An entropy bound for a polygonal well

A particle in the plane has H = −∇² + N² (ħ²/2m = 1), where N = max[|−3x − 3y|, |3x − 3y|]. Enclose its lowest energy E₀.

Bounds are rounded outwards (lower ones down, upper ones up). Percentage gaps come from the rounded numbers as printed.

Cut the polygon N ≤ 1 into triangles from the origin, which come in opposite pairs. Half of the polygon's sides are
  −3x − 3y = 1 from (−1/3, 0) to (0, −1/3): area 1/18, |∇N|² = 18
  3x − 3y = 1 from (0, −1/3) to (1/3, 0): area 1/18, |∇N|² = 18
So its area is A = 2(1/18 + 1/18) = 2/9, and |∇N|² has the mean μ = 2(1 + 1)/(2/9) = 18.

The logarithmic Sobolev inequality and Gibbs's principle give βE₀ ≥ 2 + ln(πβ/Z) for every β > 0, where Z = ∫exp(−βN²) = A/β. The best β makes the right side 2. The logarithmic Sobolev bound is E₀ ≥ 2√(π/A) = 2√(9π/2) = 3√2·√π > 7.51.

A maximum exceeds an average, so N² ≥ (1/2)(−3x − 3y)² + (1/2)(3x − 3y)² = 9x² + 9y². With that oscillator's matrix M, E₀ ≥ √(tr M + 2√det M) = √(18 + 2√81) = 6, which is worse.

The state exp(−aN²/2) has the energy μa + 1/a. The best width of the trial state gives E₀ ≤ 2√μ = 2√18 = 6√2 < 8.49.

So 7.51 ≤ E₀ ≤ 8.49, a gap of 12% of the upper bound. A grid gives about 7.65 (uncertified).